One electron in Si₂H₃³⁰⁺, with neighbouring nuclei 0.5 bohr apart

Nuclei of charges 14, 14, 1, 1 and 1 are fixed at the two apices and then the waist of a triangular bipyramid with all edges 0.5 bohr. In atomic units and in the continuum, an electron has h = −∇²/2 − Σ Zₖ/rₖ. Bound its lowest level E.

Final and intermediate bounds are rounded outwards (lower ones down, upper ones up), with their coefficients rounded in the safe direction and distances between nuclei down. Gaps come from the printed bounds.

1. The united atom. With kinetic shares 14/31, 14/31, 1/31, 1/31, 1/31, h is an average of atoms of charge 31, so E ≥ −31²/2 = −480.5.

2. A ball around each nucleus. For any vector field F, −∇² ≥ div F − F². Take F outward, of size Z(1 − x²) with x = r/a, in disjoint balls of radius a, and zero outside. In a ball that leaves the potential −W, with W ≤ Z²(1 − x²)²/2 + 2Zx/a + Σ Zₖ/(dₖ − ax), summed over the other nuclei at distances dₖ. That sum is convex, so it lies below its chord. The resulting quartic is convex for x ≥ 0.6, and below that x² − x⁴/2 ≥ 0.82x². Outside the balls the attraction is harmonic, so it peaks on a surface, where it's below W. Hence E ≥ −max W.
Nuclei 1 and 2, a = 0.35: the chord runs from 3/0.5 + 14/0.8164 ≤ 23.15 to 3/0.15 + 14/0.4664 ≤ 50.02, so
W ≤ 121.15 + 106.9x − 196x² + 98x⁴ ≤ max(121.15 + 106.9²/(4·160.72), 130.05) ≤ 139.0.
Nuclei 3, 4 and 5, a = 0.15: the chord runs from 30/0.5 = 60 to 30/0.35 ≤ 85.72, so
W ≤ 60.5 + 39.06x − x² + x⁴/2 ≤ max(60.5 + 0.6·39.06 − 0.36·0.82, 99.06) ≤ 99.1.
So E ≥ −139.

3. A trial state. Put e^(−s) at nucleus 1, with s = 14r. Its kinetic energy is (1/2)·14², and its potential is 14·v(s), with v = 1/s − (1/s + 1)e^(−2s).
Charge 14 at the centre: v = 1.
Charge 3 at distance 0.5: s = 7 and v ≥ 0.14285.
Charge 14 at distance 0.5√(8/3): s ≤ 11.431 and v ≥ 0.087481.
So E ≤ (1/2)·14² − 14·(14 + 3·0.14285 + 14·0.087481) ≤ −121.1.

Result: −139 ≤ E ≤ −121.1. Relative to the trial state's total binding, 121.1, the gaps are 297% (united atom) and 14.8% (balls). The nuclei repel by 87/0.5 + 196/(0.5√(8/3)) ≥ 414.0, so the total is at least 275, above the −98 of separated nuclei.

Second case. Nuclei of charges 14, 14, 1, 1 and 1 are fixed at the two apices and then the waist of a triangular bipyramid with all edges 0.8 bohr.

1. The united atom. As in the last case.

2. A ball around each nucleus.
Nuclei 1 and 2, a = 0.56: the chord runs from 3/0.8 + 14/1.306 ≤ 14.47 to 3/0.24 + 14/0.746 ≤ 31.27, so
W ≤ 112.47 + 66.8x − 196x² + 98x⁴ ≤ max(112.47 + 66.8²/(4·160.72), 81.27) ≤ 119.5.
Nuclei 3, 4 and 5, a = 0.24: the chord runs from 30/0.8 = 37.5 to 30/0.56 ≤ 53.58, so
W ≤ 38 + 24.42x − x² + x⁴/2 ≤ max(38 + 0.6·24.42 − 0.36·0.82, 61.92) ≤ 62.0.
So E ≥ −119.5.

3. A trial state. Put e^(−s) at nucleus 1, with s = 14r. Its kinetic energy is (1/2)·14², and its potential is 14·v(s), with v = 1/s − (1/s + 1)e^(−2s).
Charge 14 at the centre: v = 1.
Charge 3 at distance 0.8: s = 11.2 and v ≥ 0.089285.
Charge 14 at distance 0.8√(8/3): s ≤ 18.290 and v ≥ 0.054674.
So E ≤ (1/2)·14² − 14·(14 + 3·0.089285 + 14·0.054674) ≤ −112.4.

Result: −119.5 ≤ E ≤ −112.4. Relative to the trial state's total binding, 112.4, the gaps are 327% (united atom) and 6.3% (balls). The nuclei repel by 87/0.8 + 196/(0.8√(8/3)) ≥ 258.7, so the total is at least 139.2, above the −98 of separated nuclei.

Third case. Nuclei of charges 14, 14, 1, 1 and 1 are fixed at the two apices and then the waist of a triangular bipyramid with all edges 1.2 bohr.

1. The united atom. As in the last case.

2. A ball around each nucleus.
Nuclei 1 and 2, a = 0.84: the chord runs from 3/1.2 + 14/1.959 ≤ 9.647 to 3/0.36 + 14/1.119 ≤ 20.85, so
W ≤ 107.647 + 44.54x − 196x² + 98x⁴ ≤ max(107.647 + 44.54²/(4·160.72), 54.187) ≤ 110.8.
Nuclei 3, 4 and 5, a = 0.36: the chord runs from 30/1.2 = 25 to 30/0.84 ≤ 35.72, so
W ≤ 25.5 + 16.28x − x² + x⁴/2 ≤ max(25.5 + 0.6·16.28 − 0.36·0.82, 41.28) ≤ 41.3.
So E ≥ −110.8.

3. A trial state. Put e^(−s) at nucleus 1, with s = 14r. Its kinetic energy is (1/2)·14², and its potential is 14·v(s), with v = 1/s − (1/s + 1)e^(−2s).
Charge 14 at the centre: v = 1.
Charge 3 at distance 1.2: s = 16.8 and v ≥ 0.059523.
Charge 14 at distance 1.2√(8/3): s ≤ 27.435 and v ≥ 0.036449.
So E ≤ (1/2)·14² − 14·(14 + 3·0.059523 + 14·0.036449) ≤ −107.6.

Result: −110.8 ≤ E ≤ −107.6. Relative to the trial state's total binding, 107.6, the gaps are 347% (united atom) and 3.0% (balls). The nuclei repel by 87/1.2 + 196/(1.2√(8/3)) ≥ 172.5, so the total is at least 61.7, above the −98 of separated nuclei.